Density-matrix conditions for a ring of 10 sites in the Hubbard model

The 10 sites have one orbital each, and the 10 bonds are 1–2–…–10 and 1–10. The Hamiltonian is H = −t Σ hᵢⱼ + U Σ nᵢ↑nᵢ↓, where hᵢⱼ = Σσ (c†ᵢσ cⱼσ + h.c.) hops along a bond. Here t = 1 and U = 12, so energies are in units of t.

We bound E₀, the lowest energy of this finite lattice model with nine electrons and any spin, by minimizing ⟨H⟩ under conditions that every two-electron density matrix obeys. The dual solutions are verified in interval arithmetic.

Bounds are rounded outwards (lower ones down, upper ones up). Gaps, gains and their percentages come from the printed numbers.

The one-electron levels are ±2, ±1.618 (twice) and ±0.618 (twice), so nine free electrons leave an open shell, with three in the two orbitals at −0.618. The best determinant found gives E₀ ≤ −2.755 and a Lanczos vector of spin 1/2 over 52,920 determinants gives E₀ ≤ −3.927, a correlation energy of 1.172.

Averaged over spin rotations and the 20 permutations of the sites that preserve H, the one- and two-electron density matrices have 177 distinct entries, which fix ⟨H⟩ and are tied by ⟨Σnᵢ⟩ = 9 and ⟨c†c(Σnᵢ − 9)⟩ = 0. Condition D asks for ⟨A†A⟩ ≥ 0 for every combination A of products cc, which gives blocks of 55 singlet and 45 triplet pairs. Alone, it lets all 36 electron pairs take the ground state of two electrons with the one-body terms divided by 8. That energy is at least −0.4760 for a singlet and −0.4523 for a triplet, so E₀ ≥ 36×(−0.4760) = −17.1360. This puts 7.24 electrons in one orbital.

Q does the same for c†c†, and G for c†c less a constant, with 100 charge and 100 spin operators. T1 and T2 ask for ⟨A†A + AA†⟩ ≥ 0 with A made of ccc or of c†cc, in which three-electron terms cancel; T2 has 1000 spin-½ and 450 spin-3/2 operators. Symmetry splits the blocks further.

conditions | largest block | seconds | E₀ ≥ | gap/correlation energy
DQ | 18 | 0.2 | −8.776 | 414%
DG | 26 | 0.4 | −6.126 | 188%
DQG | 26 | 0.4 | −5.685 | 150%
DQG + T1 | 83 | 2.5 | −4.779 | 73%
DQG + T2 terms within a bond | 26 | 0.5 | −5.330 | 120%
DQG + T2 terms on any two sites | 72 | 1.2 | −4.568 | 55%
DQG + T1 + T2 | 252 | 31 | −4.258 | 28%
DQG at Sᶻ = ½, without the spin average | 52 | 3.1 | −5.585 | 141%

The optima found violate the missing conditions by these lowest eigenvalues, for A with a unit vector of coefficients over distinct products of spin orbitals.

optimum | Q (singlet, triplet) | G (charge, spin) | T1 (spin ½, 3/2) | T2 (spin ½, 3/2)
D | −3.0, −3.0 | −7.9, −25 | −3.4, −3.4 | −25, −25
DQ | imposed | −0.81, −0.83 | −0.17, −0.11 | −0.94, −0.94
DG | −0.078, −0.019 | imposed | −0.15, −0.056 | −0.19, −0.13
DQG | imposed | imposed | −0.12, −0.075 | −0.15, −0.095
DQG + T1 | imposed | imposed | imposed | −0.055, −0.074

A most violated T2 operator at the DQG optimum has 1%, 39% and 60% of its weight on one, two and three sites. Of the 1.427 that T1 and T2 gain together, T1 alone brings 63% and T2 within bonds 25%. Taking one block out of DQG lowers its unrounded bound by 2.465 for D's singlets, 0.437 for Q's singlets, 0.437 for G's spin block, 0.123 for G's charge block and 0.042 for D's triplets, and by under 0.001 for Q's triplets. Some of the uncertified optimal moments compare with the symmetry-averaged trial state's as follows.

moment | DQ | DQG | all five | trial state
⟨n₁↑n₁↓⟩ | 0.006 | 0.009 | 0.017 | 0.015
⟨h₁₂⟩ | 0.944 | 0.677 | 0.626 | 0.576
⟨S₁·S₂⟩ | −0.851 | −0.355 | −0.330 | −0.326
natural occupation 4 | 1.277 | 1.070 | 1.040 | 1.123
natural occupation 5 | 1.277 | 1.070 | 1.040 | 1.123
natural occupation 6 | 0.223 | 0.526 | 0.471 | 0.506

As U varies, the first three rungs give these lower bounds.

U | best determinant | trial spin | E₀ ≤ | DQ | DG | DQG | last gap/correlation energy
−4 | −21.336 | 1/2 | −22.853 | −144.926 | −24.164 | −24.114 | 83%
1 | −10.334 | 1/2 | −10.491 | −11.089 | −10.622 | −10.571 | 51%
2 | −8.366 | 1/2 | −8.982 | −10.448 | −9.346 | −9.256 | 44%
4 | −5.336 | 1/2 | −6.853 | −9.731 | −7.763 | −7.611 | 50%
8 | −3.416 | 1/2 | −4.803 | −9.078 | −6.546 | −6.224 | 102%
16 | −2.480 | 1/2 | −3.459 | −8.603 | −5.926 | −5.415 | 200%